A particle in a convex octagon

The vertices are A(0, 0), B(3, 0), C(5, 1), D(6, 2), E(6, 4), F(2, 5), G(1, 5) and H(0, 2). Bound the lowest eigenvalue λ of the continuum −∇² with hard walls.

Bounds are rounded outwards (lower ones down, upper ones up), and mean energies are rounded up. Gaps and errors come from the printed bounds.

Each side has a linear function d that vanishes on it, and a point's distance from it is d/|∇d|.

side | function | length | value at (3, 5/2) | length/distance
AB | d₁ = y | 3 | 5/2 | 6/5
BC | d₂ = 2y + 3 − x | √5 | 5 | 1
CD | d₃ = y + 4 − x | √2 | 7/2 | 4/7
DE | d₄ = 6 − x | 2 | 3 | 2/3
EF | d₅ = 22 − x − 4y | √17 | 9 | 17/9
FG | d₆ = 5 − y | 1 | 5/2 | 2/5
GH | d₇ = 3x + 2 − y | √10 | 17/2 | 20/17
HA | d₈ = x | 2 | 3 | 2/3

The area is S = 24, the perimeter P = 18.9357, and the last column adds up to Q = 7.5701. As 13d₂ + 5d₅ + 6d₇ = 161, the inradius is R ≤ 161/(13√5 + 5√17 + 6√10) ≤ 2.345. With j = 2.4048255… the first zero of J₀, the classical inequalities for convex regions give:

name | inequality | bound
Hersch | λ ≥ (π/2R)² | 0.4486
Makai | λ ≥ (πP/4S)² | 0.3839
Faber–Krahn | λ ≥ πj²/S | 0.7570
Pólya–Szegő | λ ≤ j²Q/2S | 0.9121
Pólya | λ ≤ (πP/2S)² | 1.536

Next, |∇ψ|² = (∂yψ)² + (∂xψ)². The longest chords in these directions are 5×(0, 1) (between G and (1, 0)) and 6×(1, 0) (between H and D). On a chord t×v, the squared derivative along v costs at least π²/t², so λ ≥ π²(1/25 + 1/36) ≥ 0.6689.

Barta's bound is the infimum of −∇²φ/φ for a positive φ. With φ = d₁^0.8 d₂^0.2 d₃^0.4 d₄^0.6 d₅^0.9 d₆^0.1 d₇^0.9 d₈^0.1 that ratio is

0.16/d₁² + 0.8/d₂² + 0.48/d₃² + 0.24/d₄² + 1.53/d₅² + 0.09/d₆² + 0.9/d₇² + 0.09/d₈² − 0.64/(d₁d₂) − 0.64/(d₁d₃) + 5.76/(d₁d₅) + 0.16/(d₁d₆) + 1.44/(d₁d₇) − 0.48/(d₂d₃) − 0.24/(d₂d₄) + 2.52/(d₂d₅) + 0.08/(d₂d₆) + 1.8/(d₂d₇) + 0.04/(d₂d₈) − 0.48/(d₃d₄) + 2.16/(d₃d₅) + 0.08/(d₃d₆) + 2.88/(d₃d₇) + 0.08/(d₃d₈) − 1.08/(d₄d₅) + 3.24/(d₄d₇) + 0.12/(d₄d₈) − 0.72/(d₅d₆) − 1.62/(d₅d₇) + 0.18/(d₅d₈) − 0.18/(d₆d₇) − 0.54/(d₇d₈).

Exact Bernstein coefficients on 19 triangles show it to be at least 0.625. At (3.1, 2.3), where d = (2.3, 4.5, 3.2, 2.9, 9.7, 2.7, 9, 3.1), it is 0.6263. This bound is below Faber–Krahn's.

Crouzeix–Raviart elements prove λ₂ ≥ 1.79, so Temple's bound is mean − variance/(1.79 − mean). The trial states are d₁d₂d₃d₄d₅d₆d₇d₈ times a polynomial. The mean energy and variance below belong to the polynomial that is best for Temple, and Rayleigh's upper bound has its own.

degree | terms | mean | variance | Temple | Rayleigh | gap/Rayleigh | time
0 | 1 | 0.9577 | 0.7942 | 0.0034 | 0.9577 | 100% | 10 ms
1 | 3 | 0.9563 | 0.76457 | 0.0392 | 0.9504 | 96% | 10 ms
2 | 6 | 0.9071 | 0.7015 | 0.1125 | 0.8738 | 87% | 20 ms
4 | 15 | 0.9007 | 0.5707 | 0.2589 | 0.8451 | 69% | 30 ms
6 | 28 | 0.89386 | 0.47752 | 0.3609 | 0.8351 | 57% | 40 ms
8 | 45 | 0.8858 | 0.40492 | 0.4379 | 0.8312 | 47% | 80 ms

Lehmann–Goerisch with 1106 quintic finite-element functions gives 0.8278831 ≤ λ ≤ 0.8278836. Measured from the latter, Temple's error at degree 8 is about 120 times Rayleigh's. At F, with 166.0°, ψ grows as r^1.08, but these polynomials as r².